Lowest level of a polyomino of 19 squares with free and attractive walls

· · · A · · · ·
· · · B C · · ·
· D · E F · · ·
· G H I J K L M
N O P Q · · · ·
R S · · · · · ·

In the union of these 19 unit squares, a particle has the energy ∫|∇ψ|² + ∮αψ², so that ∂ψ/∂n + αψ = 0 on the boundary. Here α = −1 along the right of D; and α = 0 (free, or Neumann) on every other wall. Bound the lowest eigenvalue λ, in the continuum. Which shared edges matter most to the lower bound?

Bounds are rounded outwards (lower ones down, upper ones up). Gaps and losses come from the printed bounds.

A constant ψ gives λ ≤ (−1×1)/19 = −1/19. Along a straight run of squares, the energy per unit probability is at least the lowest level of an interval with the same length and end coefficients.

direction | runs | length | α at the ends | level ≥
along x | A | 1 | 0, 0 | 0
along x | BC, EF, RS | 2 | 0, 0 | 0
along x | D | 1 | −1, 0 | −1.440
along x | GHIJKLM | 7 | 0, 0 | 0
along x | NOPQ | 4 | 0, 0 | 0
along y | ABEIQ | 5 | 0, 0 | 0
along y | CFJ | 3 | 0, 0 | 0
along y | DGOS | 4 | 0, 0 | 0
along y | HP, NR | 2 | 0, 0 | 0
along y | K, L, M | 1 | 0, 0 | 0

No square's two runs are cheaper than D's, so slicing gives λ ≥ −1.44.

From above, try a piecewise bilinear ψ with these corner values:

 ·  ·  ·  1  1  ·  ·  ·  ·
 ·  ·  ·  1  1  1  ·  ·  ·
 · 10 20  1  1  1  ·  ·  ·
 ·  9  9  2  1  1  1  0  0
 2  4  4  3  2  1  1  0  0
 2  2  3  2  2  ·  ·  ·  ·
 2  2  2  ·  ·  ·  ·  ·  ·

Summed over A to S, ∫|∇ψ|² = (0 + 0 + 0 + 466 + 4 + 0 + 150 + 156 + 12 + 4 + 0 + 6 + 0 + 16 + 16 + 12 + 4 + 0 + 4)/6 = 425/3 and ∫ψ² = (36 + 36 + 36 + 5392 + 58 + 36 + 1596 + 798 + 150 + 58 + 36 + 12 + 0 + 232 + 388 + 330 + 184 + 144 + 184)/36 = 4853/18. The integral of ψ² is 661/3 where α = −1. So λ ≤ −1416/4853 ≤ −0.2917.

Hersch's method gives each shared edge its own number p, and adds p∫ψ² over that edge to the energy on one side and −p∫ψ² on the other, which changes nothing in total. Each square then separates into intervals with these Robin coefficients at their ends (α at walls), and λ is at least the lowest square's level. The table gives each interval's two coefficients and its ground state, with rounded constants and coordinates measured within the square, and adds up the exact levels, each rounded down.

square | x ends: ground state | y ends: ground state | level ≥
A | (0, 0): 1 | (−0.51, 0): cosh(0.781(1−y)) | −0.610
B | (0, 0): 1 | (−0.71, 0.51): cosh(0.775(1−y) + 0.79) | −0.601
C | (0, 0): 1 | (−0.51, 0): cosh(0.781(1−y)) | −0.610
D | (0, −1): cosh(1.20x) | (1.17, 0): cos(0.910(1−y)) | −1.440 + 0.827 = −0.613
E | (0, 0.62): cos(0.715x) | (−1.01, 0.71): cosh(1.06(1−y) + 0.81) | 0.510 − 1.122 = −0.612
F | (−0.62, 0): cosh(0.879(1−x)) | (−0.22, 0.51): cos(0.402y + 0.50) | −0.772 + 0.161 = −0.611
G | (0, 1.07): cos(0.882x) | (1.12, −1.17): cosh(1.18y + 1.9) | 0.777 − 1.382 = −0.605
H | (−1.07, 1.07): exp(−1.07x) | (0.67, 0): cos(0.737(1−y)) | −1.145 + 0.543 = −0.602
I | (−1.07, 0.87): cosh(1.10(1−x) + 1.1) | (−0.11, 1.01): cos(0.775y + 0.14) | −1.206 + 0.600 = −0.606
J | (−0.87, 0.76): cosh(0.894(1−x) + 1.3) | (0, 0.22): cos(0.453y) | −0.800 + 0.204 = −0.596
K | (−0.76, 0.71): cosh(0.774(1−x) + 1.6) | (0, 0): 1 | −0.600
L | (−0.71, 0.51): cosh(0.775(1−x) + 0.79) | (0, 0): 1 | −0.601
M | (−0.51, 0): cosh(0.781(1−x)) | (0, 0): 1 | −0.610
N | (0, −0.75): cosh(0.990x) | (0.43, 0): cos(0.612(1−y)) | −0.981 + 0.374 = −0.607
O | (0.75, 0.19): cos(0.902x − 0.69) | (0.58, −1.12): cosh(1.19y + 0.53) | 0.812 − 1.425 = −0.613
P | (−0.19, 0.58): cos(0.497x + 0.37) | (0, −0.67): cosh(0.922y) | 0.247 − 0.850 = −0.603
Q | (−0.58, 0): cosh(0.843(1−x)) | (0, 0.11): cos(0.326y) | −0.712 + 0.106 = −0.606
R | (0, −0.1): cosh(0.322x) | (0, −0.43): cosh(0.707y) | −0.104 − 0.500 = −0.604
S | (0.1, 0): cos(0.311(1−x)) | (0, −0.58): cosh(0.843y) | 0.096 − 0.712 = −0.616

Hence λ ≥ −0.616, set by S. Subdividing tightens this. Each row below uses the optimal p on its grid for the lower bound, and Rayleigh–Ritz with piecewise biquadratic functions for the upper one. Graded parts grow as 1:3:5:… from both ends.

parts per side | numbers p | functions | lower | upper | gap/(−upper) | time
1 | 23 | 107 | −0.610 | −0.488 | 25% | 10 ms
2 equal | 122 | 365 | −0.559 | −0.506 | 10% | 20 ms
4 graded | 548 | 1337 | −0.530 | −0.514 | 3.1% | 60 ms
8 graded | 2312 | 5105 | −0.5203 | −0.5164 | 0.76% | 0.2 s
16 graded | 9488 | 19937 | −0.51767 | −0.51668 | 0.19% | 1.1 s

The undivided squares give −0.6099 with optimal p. Here one edge at a time is held at p = 0, a plain Neumann cut, and the others are re-optimized.

edge | size of its best p | λ ≥ | loss
D–G | 1.17 | −1.4393 | 0.8294
G–H | 1.07 | −0.7295 | 0.1196
G–O | 1.12 | −0.6738 | 0.0639
H–I | 1.07 | −0.6238 | 0.0139
H–P | 0.67 | −0.6209 | 0.0110
N–O | 0.76 | −0.6194 | 0.0095
P–Q | 0.59 | −0.6145 | 0.0046
O–S | 0.57 | −0.6129 | 0.0030
E–I | 1.01 | −0.6127 | 0.0028
N–R | 0.44 | −0.6115 | 0.0016
I–J | 0.88 | −0.6112 | 0.0013
O–P | 0.20 | −0.6108 | 0.0009
J–K | 0.77 | −0.6102 | 0.0003
E–F | 0.62 | −0.6101 | 0.0002

No other edge costs more than the last row.